Which of P, Q, G, T1 and T2 are needed: 6 electrons in 7 orbitals of the anion [CH-]=CO

The anion C₂H₃O⁻ (SMILES [CH-]=CO, with its heavy atoms numbered from the left). Bond lengths in Å: C1–C2 1.30; C2–H5 1.09. We keep 6 electrons in 7 localized RHF/def2-SVP orbitals, and freeze the other 18. Filled in the mean field: 1 = σ(C2–H5), 2 = π(C1–C2), 3 = sp(C1). Empty: 4 = π*(C1–C2), 5 = σ*(C2–H5), 6 = outer sp(C1), 7 = outer π(C1–C2). Outer orbitals lie beyond the valence shells.

H = Σ h_pq E_pq + ½ Σ (pq|rs)(E_pq E_rs − δ_qr E_ps), where E_pq = a_p†a_q + b_p†b_q, and a and b annihilate up and down electrons. Our bounds are for this finite model, defined by these rounded integrals, with h_pq = h_qp, (pq|rs) = (qp|rs) = (rs|pq) and all others zero. Repulsion integrals under 10 were replaced by their mean field. All energies are in millihartree.
h11 = −2415, h22 = −2052, h33 = −1923, h44 = −1792, h55 = −1542, h66 = −1062, h77 = −1153, h13 = −13, h15 = −224, h16 = 18, h24 = 56, h27 = 349, h35 = −10, h36 = 311, h47 = −21, h56 = 5
(11|11) = 699, (11|22) = 383, (11|33) = 254, (11|44) = 374, (11|55) = 640, (11|66) = 237, (11|77) = 370, (22|22) = 457, (22|33) = 370, (22|44) = 459, (22|55) = 391, (22|66) = 332, (22|77) = 405, (33|33) = 570, (33|44) = 434, (33|55) = 262, (33|66) = 507, (33|77) = 327, (44|44) = 505, (44|55) = 385, (44|66) = 390, (44|77) = 408, (55|55) = 638, (55|66) = 242, (55|77) = 378, (66|66) = 484, (66|77) = 302, (77|77) = 383
(12|12) = 21, (14|14) = 22, (15|15) = 153, (17|17) = 10, (23|23) = 21, (24|24) = 127, (25|25) = 15, (27|27) = 68, (34|34) = 42, (36|36) = 111, (45|45) = 19, (46|46) = 15, (47|47) = 64, (57|57) = 14, (67|67) = 16
(11|13) = −13, (11|15) = 12, (11|16) = −18, (11|24) = −112, (11|27) = −63, (11|35) = 18, (11|36) = −22, (11|47) = 52, (22|15) = 80, (22|24) = −25, (22|27) = −89, (22|36) = −67, (22|47) = 21, (33|13) = 10, (33|15) = 33, (33|24) = 99, (33|27) = −67, (33|35) = −26, (33|36) = −132, (33|47) = −49, (33|56) = 14, (44|15) = 83, (44|24) = 16, (44|27) = −107, (44|36) = −103, (55|13) = −10, (55|15) = 16, (55|16) = −16, (55|24) = −111, (55|27) = −78, (55|35) = 20, (55|36) = −27, (55|47) = 62, (66|15) = 25, (66|24) = 89, (66|27) = −55, (66|35) = −24, (66|36) = −111, (66|47) = −47, (66|56) = 12, (77|15) = 65, (77|24) = −34, (77|27) = −72, (77|36) = −55, (77|47) = 24
(12|14) = −21, (12|25) = 15, (12|45) = −17, (12|57) = −14, (14|25) = −15, (14|45) = 18, (14|57) = 14, (15|24) = −39, (15|27) = −46, (15|36) = −11, (15|47) = 38, (23|34) = 26, (23|67) = 15, (24|27) = 13, (24|35) = −13, (24|36) = −42, (24|47) = −73, (25|45) = −16, (25|57) = −11, (27|36) = 37, (27|47) = −17, (34|46) = −15, (34|67) = 22, (36|47) = 37, (36|56) = −13, (37|46) = 10, (45|57) = 12

We want the energy E of the lowest singlet to within 5. In which order should the standard conditions be added, and which make others redundant? The variational 2-RDM (two-electron reduced density matrix) lower bound, or bootstrap, is a semidefinite program. Its unknowns are the one- and two-body moments (expectation values), and it minimizes ⟨H⟩ under conditions that the true state meets. The moments that it finds, the minimizer, need not be those of any state. They can be taken real, and averaged over spin rotations and the changes of orbitals' signs that leave H unchanged. They obey the sum rules ⟨N⟩ = 6, ⟨E_pq N⟩ = 6⟨E_pq⟩ and ⟨S²⟩ = 0, with ⟨b_p†a_q S₊⟩ = 0 since S₊ = Σ a_p†b_p annihilates a singlet. The usual conditions are ⟨O†O⟩ ≥ 0 for every O that removes two electrons (the P condition), adds two (Q) or moves one (G), and each splits into a singlet and a triplet block by the spin of O. We start with Q alone. We leave aside doublet T2, which is by far the largest block. At each step we try several further conditions, and keep the cheapest that meets the target, or else the cheapest that gains at least nine tenths as much as the best.

For orbital 1, say, α1 = a1†a1, β1 = b1†b1, α1′ = 1 − α1, n1 = E11, m1 = 2 − n1, S1 is its spin, and z1 and d1 project on zero and double occupation. A configuration lists the number of electrons in each orbital. The upper bound comes from a truncated configuration-interaction (CI) trial state, here CISDT (up to three electrons moved from 2220000), at −7169.146. Its main configurations, with their weights rounded down, are 2220000 95.4%, 2022000 2.2%, 0220200 0.63%, 2200020 0.44%, 2111010 0.26%, 2202000 0.20%. We build several such states with the help of full CI, which is affordable here, and pick one with a small error. Full CI also guides the search, by showing how much is left to gain. Numbers are computed in floating point unless they are called proved. Proved bounds are rounded outwards. Unproved energies and gains can be off by 1 in their last digit, as we round them so that they add up. Working uses the printed numbers, an expectation value given without working uses the unrounded moments, and a 0 may be a small number rounded.

Step 1. Q alone gives −11081.456, which leaves a gap of 3912.310. We show a few of the moments, rounded, in units of 10⁻³. We mostly pick ones that differ a lot from the trial state's, or that a test below depends on.
moment | meaning | trial state | minimizer
d5 | σ*(C2–H5) doubly occupied | 6 | −2895
d6 | outer sp(C1) doubly occupied | 4 | −2561
n7 | electrons in outer π(C1–C2) | 6 | 2000
n5n6 | electrons in σ*(C2–H5) times electrons in outer sp(C1) | 0 | 13470
S5·S6 | spin correlation of σ*(C2–H5) and outer sp(C1) | 0 | −2594
E51 | an electron from σ(C2–H5) to σ*(C2–H5) | 0 | −501
E63 | an electron from sp(C1) to outer sp(C1) | 9 | 1216
Against the trial state, the minimizer changes the terms of H that move no electrons by −3131.28. Among the others, it saves most on moving an electron from sp(C1) to outer sp(C1) (−665.40).

To find the numbered tests, we scan thousands of simple inequalities at the minimizer, and pick a few that it breaks, favouring short ones with a large estimated gain.

(1) This tests a diagonal element of G on σ*(C2–H5) and outer sp(C1), with u = b5†a6.
⟨u†u⟩ = ⟨β5′α6⟩ = ⟨α6 − β5α6⟩ = −789 − 4232 = −5021, which is impossible. The trial state gives 6.7.

(2) This tests a diagonal element of P on σ*(C2–H5), with u = a5b5.
⟨u†u⟩ = ⟨α5β5⟩ = −2895, which is impossible. The trial state gives 6.4.

Erdahl's T1 condition is ⟨O†O + OO†⟩ ≥ 0 for any sum O of products of three annihilators. The three-body terms cancel. T2 is like T1, but for products of a creator followed by two annihilators. Doublet or quartet limits O to that spin.
A condition's cost is its number of Lagrange multipliers: one for an equation or inequality, and r(r + 1)/2 for each spin block with r rows, which makes 3724 for P, Q and G. Its least eigenvalue is that of its matrix at the current minimizer, in the moments' units, with a row for each distinct product of operators. Its gain is the rise in the bound when we add it and solve again.
condition | cost | least eigenvalue | gain
singlet P | 406 | −2993 | 2971.615
triplet P | 231 | −1000 | 2547.010
singlet G | 1225 | −11978 | 3882.058
triplet G | 1225 | −5989 | 3440.401
doublet T1 | 6328 | −2996 | 3807.581
quartet T1 | 630 | −1000 | 2545.514
quartet T2 | 10878 | −5989 | 3863.027
We keep singlet G, and the gap falls to 30.252.

Step 2.
moment | meaning | trial state | minimizer
n4 | electrons in π*(C1–C2) | 55 | 92
z3 | sp(C1) empty | 7 | 25
m1n4 | holes in σ(C2–H5) times electrons in π*(C1–C2) | 2 | 55
m3n6 | holes in sp(C1) times electrons in outer sp(C1) | 22 | 56
E51² | a pair from σ(C2–H5) to σ*(C2–H5) | −155 | −276
With K = n4 + n5 + n6 + n7 electrons excited, ⟨K(K − 1)⟩/⟨K⟩ would be 1 for double excitations alone. It is 1.00 in the trial state and 2.82 in the minimizer, whose excitations come in larger bunches.

(3) This tests the spins and occupations of σ(C2–H5), sp(C1) and outer sp(C1) with the T2 operators u = b3†b1a3 and v = b6†b1a6, writing (u,v) for ⟨u†v + vu†⟩.
(u,u) = ⟨β1α3β3′ + β1′α3′β3⟩ = ⟨β3′ + β1′α3′ − β1′β3′ − α3′β3′⟩ = 19 + 6 − 10 − 25 = −10, which is already impossible
(v,v) = ⟨β1α6β6′ + β1′α6′β6⟩ = ⟨α6 − β1′α6 + β1′β6 − α6β6⟩ = 9 − 8 + 4 − 10 = −5, which is already impossible
(u,v) = ⟨−a3†b6†b3a6⟩ = −8
For O = u + v, (O,O) = −10 + (−5) + 2(−8) = −31, which is impossible. The trial state gives 0.2.

(4) This tests the spins and occupations of sp(C1) and outer sp(C1) with the P operators u = a3b6 and v = b3a6.
⟨u†u⟩ = ⟨α3β6⟩ = ⟨β6 − α3′β6⟩ = 9 − 10 = −1, which is already impossible
⟨v†v⟩ = ⟨β3α6⟩ = ⟨α6 − β3′α6⟩ = 9 − 10 = −1, which is already impossible
⟨u†v⟩ = ⟨−a3†b6†b3a6⟩ = −8
For O = u + v, ⟨O†O⟩ = −1 + (−1) + 2(−8) = −18, which is impossible. The trial state gives 0.

condition | cost | least eigenvalue | gain
singlet P | 406 | −38 | 12.194
triplet P | 231 | −9.4 | 10.694
triplet G | 1225 | −23 | 16.347
doublet T1 | 6328 | −40 | 21.742
quartet T1 | 630 | −8.4 | 10.690
quartet T2 | 10878 | −43 | 24.350
We keep quartet T2, and the gap falls to 5.902.

Step 3. The unit is now 10⁻⁴.
moment | meaning | trial state | minimizer
d6 | outer sp(C1) doubly occupied | 45 | 7
n4 | electrons in π*(C1–C2) | 547 | 756
m3n4 | holes in sp(C1) times electrons in π*(C1–C2) | 115 | 450
S3·S6 | spin correlation of sp(C1) and outer sp(C1) | −34 | −64
E63² | a pair from sp(C1) to outer sp(C1) | −1304 | −1580
⟨K(K − 1)⟩/⟨K⟩ is 1.44, against 1.00 in the trial state.

(5) This tests the amplitude for moving a pair from sp(C1) to outer sp(C1) with the G operators u = b3†a6 and v = b6†a3.
⟨u†u⟩ = ⟨β3′α6⟩ = 30
⟨v†v⟩ = ⟨α3β6′⟩ = ⟨1 − α3′ − β6 + α3′β6⟩ = 10000 − 149 − 58 + 30 = 9823
⟨u†v⟩ = ⟨−a6†b6†b3a3⟩ = 790
For O = 14u − v, ⟨O†O⟩ = 196(30) + 9823 − 28(790) = −6417, which is impossible. The trial state gives 371.

(6) This tests the amplitude for moving a pair from sp(C1) to outer sp(C1) with the P operators u = a6b6 and v = a3b3.
⟨u†u⟩ = ⟨α6β6⟩ = 7
⟨v†v⟩ = ⟨α3β3⟩ = ⟨1 − α3′ − β3′ + α3′β3′⟩ = 10000 − 149 − 149 + 101 = 9803
⟨u†v⟩ = ⟨a6†b6†b3a3⟩ = −790
For O = 13u + v, ⟨O†O⟩ = 169(7) + 9803 + 26(−790) = −9554, which is impossible. The trial state gives 471.

condition | cost | least eigenvalue | gain
singlet P | 406 | −62 | 3.150
triplet P | 231 | −16 | 1.714
triplet G | 1225 | −33 | 2.214
doublet T1 | 6328 | −27 | 1.330
quartet T1 | 630 | −9.7 | 0.722
We keep triplet P, and the gap falls to 4.188.

That meets the target. Have later blocks made earlier ones redundant? We try without each, as long as one of P, Q and G stays whole to keep the moments bounded.
without | cost saved | gap
singlet G | 1225 | 27.322
quartet T2 | 10878 | 19.558
triplet P | 231 | 5.902
The target needs each of these.

T2′ extends T2 by letting each of its two squares add its own single annihilators, on any of the same orbitals, to O.
We are left with singlet Q, triplet Q, singlet G, quartet T2 and triplet P, which cost 12971 and leave 4.188. For comparison, P, Q and G leave 6.358, and all nine blocks leave 2.219. Adding all of T2′ to those, at a cost of 74781, would leave 1.479.

For the conditions that we kept, the Lagrange multipliers write H as a constant plus terms with nonnegative expectation values (a sum-of-squares certificate, too long to print). Rounding them and the trial state, checking in exact arithmetic and rounding the result outwards proves −7173.334 ≤ E ≤ −7169.145.
Evaluating the certificate in the trial state shows where the remaining gap is, rounded so as to add up: 0.717 in singlet Q, 1.632 in singlet G, 1.793 in quartet T2 and 0.046 in triplet P. The other condition has under 0.001. Full CI gives −7170.508, so 1.362 of the gap is the trial state's own error.